Casimir inequalities for the spin-2 Heisenberg J₁–J₂–J₃ chain

Each site n ∈ ℤ has a spin Sₙ of length 2 (ħ = 1), and

H = Σₙ [Sₙ·Sₙ₊₁ + Sₙ·Sₙ₊₂ + Sₙ·Sₙ₊₃].

Bound the ground-state energy per site, e, in exact rationals by adding angular momenta.

Bounds and percentage ranges are rounded outwards (lower ends down, upper ends up), but a fraction's decimal after ≈ is rounded to the nearest. The gap and percentages come from the printed bounds.

Averaged over n, let x = ⟨Sₙ·Sₙ₊₁⟩, y = ⟨Sₙ·Sₙ₊₂⟩ and z = ⟨Sₙ·Sₙ₊₃⟩, so that e = x + y + z. A block here is two groups of spins, with one coupling inside each and one between them. The pairs in a group of total length A add up to [A(A + 1) − Σs(s + 1)]/2, and groups of lengths A ≥ B have a scalar product in [−B(A + 1), AB]. A block's lowest level is a linear inequality on the means, and a linear program combines these.

Single bonds give x ≥ −6, y ≥ −6 and z ≥ −6, so e ≥ −6 − 6 − 6 = −18.

Blocks of three spins:
- (S₁ + S₂ + S₄)² ≥ 0 puts its three pairs' sum at or above (0 − 3×6)/2, so x + y + z ≥ −9 (the last optimum had −18).
Then e = (x + y + z) ≥ −9. An optimal point is x = −3, y = −3, z = −3.

Blocks of four spins:
- Of the 25 choices of length for S₁ + S₄ and S₂ + S₃, 4 (S₁ + S₄)·(S₂ + S₃) + 10 S₁·S₄ + S₂·S₃ is least at (0, 0), (1, 3), (1, 4) and (2, 4), the first giving 0 − 60 − 6 = −66, so 9x + 8y + 10z ≥ −66 (was −81).
- Of the 25 choices of length for S₁ + S₄ and S₂ + S₃, 6 (S₁ + S₄)·(S₂ + S₃) + 10 S₁·S₄ + 3 S₂·S₃ is least at (0, 0), (2, 3), (2, 4) and (3, 4), the first giving 0 − 60 − 18 = −78, so 15x + 12y + 10z ≥ −78 (was −111).
- With S₃ + S₄ of length 0, 1, 2, 3 or 4, 4 (S₁ + S₆)·(S₃ + S₄) + 5 S₃·S₄ is at least −30, −45, −55, −60 or −60, so 5x + 8y + 8z ≥ −60 (was −63).
Then e = (3/92)(9x + 8y + 10z) + (3/92)(15x + 12y + 10z) + (1/23)(5x + 8y + 8z) ≥ −99/46 − 117/46 − 60/23 = −168/23 ≈ −7.3043. An optimal point is x = 12/23, y = −87/23, z = −93/23. Such blocks of five or six gain nothing in x, y and z alone.

Bring in the uncoupled p = ⟨Sₙ·Sₙ₊₄⟩, which must cancel in the end:
- With S₂ + S₃ + S₄ + S₅ of length 0, 1, 2, 3, 4, 5, 6, 7 or 8, 2 (S₁ + S₆)·(S₂ + S₃ + S₄ + S₅) + 5 (S₂·S₃ + S₂·S₄ + S₂·S₅ + S₃·S₄ + S₃·S₅ + S₄·S₅) is at least −60, −65, −65, −60, −50, −33, −11, 16 or 48, so 19x + 14y + 9z + 4p ≥ −65.
- With S₂ + S₃ + S₄ + S₅ of length 0, 1, 2, 3, 4, 5, 6, 7 or 8, 3 (S₁ + S₆)·(S₂ + S₃ + S₄ + S₅) + 5 (S₂·S₃ + S₂·S₄ + S₂·S₅ + S₃·S₄ + S₃·S₅ + S₄·S₅) is at least −60, −70, −75, −75, −70, −57, −39, −16 or 12, so 21x + 16y + 11z + 6p ≥ −75.
- With S₂ + S₅ of length 0, 1, 2, 3 or 4, −S₁·(S₂ + S₅) + S₂·S₅ is at least −6, −7, −7, −6 or −4, so −x + z − p ≥ −7.
Then e = (1/30)(19x + 14y + 9z + 4p) + (1/30)(21x + 16y + 11z + 6p) + (1/3)(−x + z − p) ≥ −13/6 − 5/2 − 7/3 = −7. An optimal point is x = 5/4, y = −9/2, z = −15/4, p = 2.

Bring in the uncoupled q = ⟨Sₙ·Sₙ₊₅⟩ and r = ⟨Sₙ·Sₙ₊₆⟩, which must cancel in the end:
- Of the 45 choices of length for S₁ + S₂ + S₅ + S₆ and S₃ + S₄, 10 (S₃ + S₄)·(S₁ + S₂ + S₅ + S₆) + 5 (S₁·S₂ + S₁·S₅ + S₁·S₆ + S₂·S₅ + S₂·S₆ + S₅·S₆) + 18 S₃·S₄ is least at (0, 0), (7, 4) and (8, 4), the first giving 0 − 60 − 108 = −168, so 48x + 40y + 25z + 10p + 5q ≥ −168.
- With S₁ + S₂ + S₅ + S₇ of length 0, 1, 2, 3, 4, 5, 6, 7 or 8, 5 S₄·(S₁ + S₂ + S₅ + S₇) + 2 (S₁·S₂ + S₁·S₅ + S₁·S₇ + S₂·S₅ + S₂·S₇ + S₅·S₇) is at least −24, −37, −48, −52, −54, −54, −52, −48 or −42, so 7x + 7y + 12z + 2p + 2q + 2r ≥ −54.
- With S₁ + S₂ + S₆ + S₇ of length 0, 1, 2, 3, 4, 5, 6, 7 or 8, 7 S₄·(S₁ + S₂ + S₆ + S₇) + 2 (S₁·S₂ + S₁·S₆ + S₁·S₇ + S₂·S₆ + S₂·S₇ + S₆·S₇) is at least −24, −43, −60, −68, −74, −78, −80, −80 or −78, so 2x + 7y + 7z + p + 2q + r ≥ −40.
- With S₁ + S₂ + S₃ of length 0, 1, 2, 3, 4, 5 or 6, −2 S₇·(S₁ + S₂ + S₃) + S₁·S₂ + S₁·S₃ + S₂·S₃ is at least −9, −12, −14, −15, −15, −14 or −12, so 2x + y − 2p − 2q − 2r ≥ −15.
- Of the 25 choices of length for S₁ + S₆ and S₂ + S₅, −5 (S₁ + S₆)·(S₂ + S₅) + S₁·S₆ + 10 S₂·S₅ is least at (0, 0), (4, 1) and (4, 2), the first giving 0 − 6 − 60 = −66, so −10x + 10z − 10p + q ≥ −66.
- With S₁ + S₂ of length 0, 1, 2, 3 or 4, −2 S₆·(S₁ + S₂) + S₁·S₂ is at least −6, −9, −11, −12 or −12, so x − 2p − 2q ≥ −12.
Then e = (245/22909)(48x + 40y + 25z + 10p + 5q) + (913/22909)(7x + 7y + 12z + 2p + 2q + 2r) + (774/22909)(2x + 7y + 7z + p + 2q + r) + (1300/22909)(2x + y − 2p − 2q − 2r) + (41/22909)(−10x + 10z − 10p + q) + (1020/22909)(x − 2p − 2q) ≥ −41160/22909 − 49302/22909 − 30960/22909 − 19500/22909 − 2706/22909 − 12240/22909 = −5028/739 ≈ −6.8038. An optimal point is x = 281/739, y = −2547/739, z = −2762/739, p = 4167/1478, q = 2491/739, r = −49/1478.

All two-group blocks of up to six among seven consecutive spins, with 6 unknowns, stay at −5028/739. The uncoupled p, q and r were picked with hindsight, by trying subsets of the means in this program's certificate.

From above, take products of blocks in which two groups at full length are coupled to their least total spin. The projection theorem gives the moments, and a bond between blocks has their product. Periods of 1, 2, 3, 4 and 6 sites were searched.
- Single spins, repeated every two sites: point S₁ up and S₂ down. Then x = −4, y = 4 and z = −4, so e ≤ −4.
- Pairs: nothing lower was found.
- Up to four spins, repeated every six sites: couple S₁ + S₅ (spin 4) with S₃ to total spin 2, pointing up, so that, for example, ⟨S₁·S₃⟩ = −5, ⟨Sᶻ₁⟩ = 5/3 and ⟨Sᶻ₃⟩ = −4/3; likewise S₄ + S₈ with S₆, pointing down. Then x = (−2×25/9 + 4×20/9)/6 = 5/9, y = (−4×5 + 2×25/9)/6 = −65/27 and z = (−4×25/9 − 2×16/9)/6 = −22/9, so e ≤ −116/27 ≈ −4.2963.

Numerically, weighted clusters of 6 spins certify e ≥ −6.704 (0.8 s), and a matrix-product state of bond dimension 32 certifies e ≤ −5.952 (2 s). The gap between the rational bounds −5028/739 and −116/27 is 2.51, about 42% of |e| ≈ 5.952. By the numerical bounds, the rational lower bound's own error is 3 to 34% of that gap.

The matrix-product state has x = 1.035, y = −3.779, z = −3.208, p = 1.671, q = 3.546 and r = 0.327 (uncertified). Its excess over −5028/739, which includes its own error, is the sum of each inequality's slack times its multiplier:

inequality | slack | multiplier | product
48x + 40y + 25z + 10p + 5q ≥ −168 | 20.760 | 245/22909 | 0.222
7x + 7y + 12z + 2p + 2q + 2r ≥ −54 | 7.384 | 913/22909 | 0.294
2x + 7y + 7z + p + 2q + r ≥ −40 | 2.251 | 774/22909 | 0.076
2x + y − 2p − 2q − 2r ≥ −15 | 2.203 | 1300/22909 | 0.125
−10x + 10z − 10p + q ≥ −66 | 10.406 | 41/22909 | 0.019
x − 2p − 2q ≥ −12 | 2.601 | 1020/22909 | 0.116

These products, from the rounded means, add up to 0.852.

With coupling J on the z bonds, e = x + y + Jz. Keep to coupled pairs. Other blocks then matter too, and give y ≥ −5, −x + y − z ≥ −7, 22x + 12y + 3z ≥ −78, 14x + 9y + 4z ≥ −50, 16x + 11y + 6z ≥ −60 and z ≥ −5.

J | optimal x, y, z | e ≥
0 to 3/22 | −24/19, −5, 62/19 | −119/19 + (62/19)J
3/22 to 2/7 | −57/46, −5, 71/23 | −287/46 + (71/23)J
2/7 to 3/8 | −1/2, −5, 1/2 | −11/2 + (1/2)J
3/8 to 58/73 | 40/49, −5, −295/98 | −205/49 − (295/98)J
58/73 to 9/10 | 60/77, −54/11, −237/77 | −318/77 − (237/77)J
9/10 to 19/16 | 12/23, −87/23, −93/23 | −75/23 − (93/23)J
19/16 to 4 | 1, −25/8, −5 | −17/8 − 5J